An electron outside a neutral metal sphere

The sphere has radius a = 60 and charge 0, and the electron has ℓ = 0. At height z, with the centrifugal term included, v = 0.25/z − 0.25/(z + 120) − 30/(z + 60)². In atomic units H = −½ d²/dz² + V on the continuum z > 0, with a hard wall at 0 and V = −v. Enclose E, the second level.

Bounds are rounded outwards (lower ones down, upper ones up). Gaps come from the printed numbers.

Near 0, v ≈ 0.25/z − 1/96, and far out v ≈ 108000/(z + 60)⁴.

Some values, each from the unrounded v:
z | z·v | V
0.9 | 0.241 | −0.268
3 | 0.221 | −0.0737
7 | 0.189 | −0.0271
10 | 0.170 | −0.0170
20 | 0.121 | −0.00603
30 | 0.0889 | −0.00296
40 | 0.0675 | −0.00169
70 | 0.0336 | −4.80e-4
100 | 0.0192 | −1.92e-4

Temple's E ≥ ⟨H⟩ − variance/(ρ − ⟨H⟩) needs a floor ρ under all but two levels. Counting nodes in a staircase below V gives ρ = −0.0001.

Lehmann's and Ritz's bounds from z (1 + (α − 0.25)z)exp(−αz), with a geometric sequence of α chosen afresh in each row. The moments (uncertified) are Ritz's, and the variance is that of the mixture with the highest Temple bound. Gaps are relative to the binding at the best upper bound.
functions | first α | ratio | ⟨z⟩ | ⟨v⟩ | variance | lower | upper | gap/binding | seconds, given the α
2 | 0.089 | 2 | 30.7 | 0.00608 | 6.6e-8 | −0.001898 | −0.001859 | 0.021 | 0.01
3 | 0.089 | 1.5 | 29.4 | 0.00678 | 3.1e-9 | −0.0018706 | −0.0018691 | 8.0e-4 | 0.02
4 | 0.08 | 1.5 | 29.7 | 0.00677 | 4.9e-11 | −0.001870188 | −0.001870168 | 1.1e-5 | 0.02
6 | 0.06 | 1.3 | 29.7 | 0.00676 | 8.5e-12 | −0.0018701800 | −0.0018701775 | 1.3e-6 | 0.03
9 | 0.04 | 1.3 | 29.7 | 0.00676 | 1.6e-15 | −0.0018701776839 | −0.0018701776829 | 5.3e-10 | 0.04

So −0.0018701776839 ≤ E ≤ −0.0018701776829. Half of the variance comes from z < 15 with two functions, and from z < 30 with 9. The state is bound by about 50.9 meV, 1.6 nm above the wall on average.

Some low levels:
level | lower | upper
1 | −0.0223405 | −0.0223404
2 | −0.0018702 | −0.0018701
Two more cases were skipped as too weakly bound, if bound at all.